Two strictly correlated electrons in a super-Gaussian dot with an exponential core

In the continuous plane, two electrons have a density ρ that is the sum of a part ∝ exp(−2r), holding 1.5, and a part ∝ exp(−r³/125), holding 0.5. Pairs at distance d repel with w = 1/d. V is the least mean repulsion of any plan, a joint distribution of the two positions with density ρ.

Bounds on the repulsion are rounded outwards (lower ones down, upper ones up). Gaps come from the printed numbers.

The distance is at most r₁ + r₂, with equality on opposite sides of the centre. Its mean is therefore at most ∫rρ ≈ 1.5·1 + 0.5·3.692 = 3.346, and as w is falling and convex, V ≥ w(∫rρ) ≥ 0.298. Placing the second electron at −r₁ gives V ≤ ∫ρ/(4r) ≤ 0.800. Convexity also makes it best to match small radii with large ones, since swapping partners brings two distances closer together whenever one pair has both larger radii. With N(r) the mean number within r, the optimal plan has N(r₁) = t and N(r₂) = 2 − t, for t uniform in (0, 1). The two radii meet at r = 1.11.

To bound its energy, cut t into K equal slices. Since w is convex, a pair's mean repulsion in a slice is at least w at its mean distance (Jensen), and at most the chord of w there, drawn across all distances that the positions' ranges allow (w at the least, if they are unbounded). For K = 5, with the chords from unrounded radii:
t | inner radius | outer radius | mean distance | repulsion ≥ | ≤
0 to 0.2 | 0 to 0.315 | 4.11 to ∞ | 0.1987 + 5.385 | 0.179 | 0.244
0.2 to 0.4 | 0.315 to 0.498 | 2.65 to 4.11 | 0.4081 + 3.325 | 0.267 | 0.281
0.4 to 0.6 | 0.498 to 0.678 | 1.85 to 2.65 | 0.588 + 2.21 | 0.357 | 0.369
0.6 to 0.8 | 0.678 to 0.875 | 1.41 to 1.85 | 0.775 + 1.61 | 0.419 | 0.427
0.8 to 1 | 0.875 to 1.11 | 1.11 to 1.41 | 0.987 + 1.25 | 0.447 | 0.454

Averaging over the slices, with the last upper bound standing for V in gap/V:
K | V ≥ | V ≤ | gap/V | time
1 | 0.298 | 0.904 | 180% | <0.01 s
2 | 0.326 | 0.463 | 41% | <0.01 s
5 | 0.3338 | 0.3550 | 6.3% | <0.01 s
20 | 0.33592 | 0.33765 | 0.51% | 0.02 s
100 | 0.336064 | 0.336206 | 0.042% | 0.1 s
500 | 0.3360731 | 0.3360889 | 0.0047% | 0.6 s

The dual certificate is the Kantorovich potential u, with u′(r) = w′(r + f), where f is the partner's radius, and u(∞) = 0. Then u(r₁) + u(r₂) − w(d) is greatest on the plan, where it equals 0.706, so V = ∫ρu − 0.706. Uncertified values:
r | N(r) | f | w(r + f) | u(r) | u(f)
0.06 | 0.010 | 7.323 | 0.135 | 0.705 | 0.136
0.14 | 0.049 | 5.975 | 0.164 | 0.704 | 0.166
0.26 | 0.146 | 4.63 | 0.204 | 0.700 | 0.211
0.41 | 0.301 | 3.29 | 0.270 | 0.691 | 0.286
0.54 | 0.447 | 2.41 | 0.339 | 0.679 | 0.366
0.68 | 0.602 | 1.845 | 0.396 | 0.660 | 0.442
0.82 | 0.747 | 1.505 | 0.430 | 0.636 | 0.501
0.98 | 0.896 | 1.25 | 0.448 | 0.605 | 0.550
1.2 | 1.069 | 1.02 | 0.450 | 0.560 | 0.597
1.6 | 1.299 | 0.774 | 0.421 | 0.483 | 0.644
2.7 | 1.608 | 0.491 | 0.313 | 0.335 | 0.684
4.6 | 1.851 | 0.263 | 0.206 | 0.212 | 0.699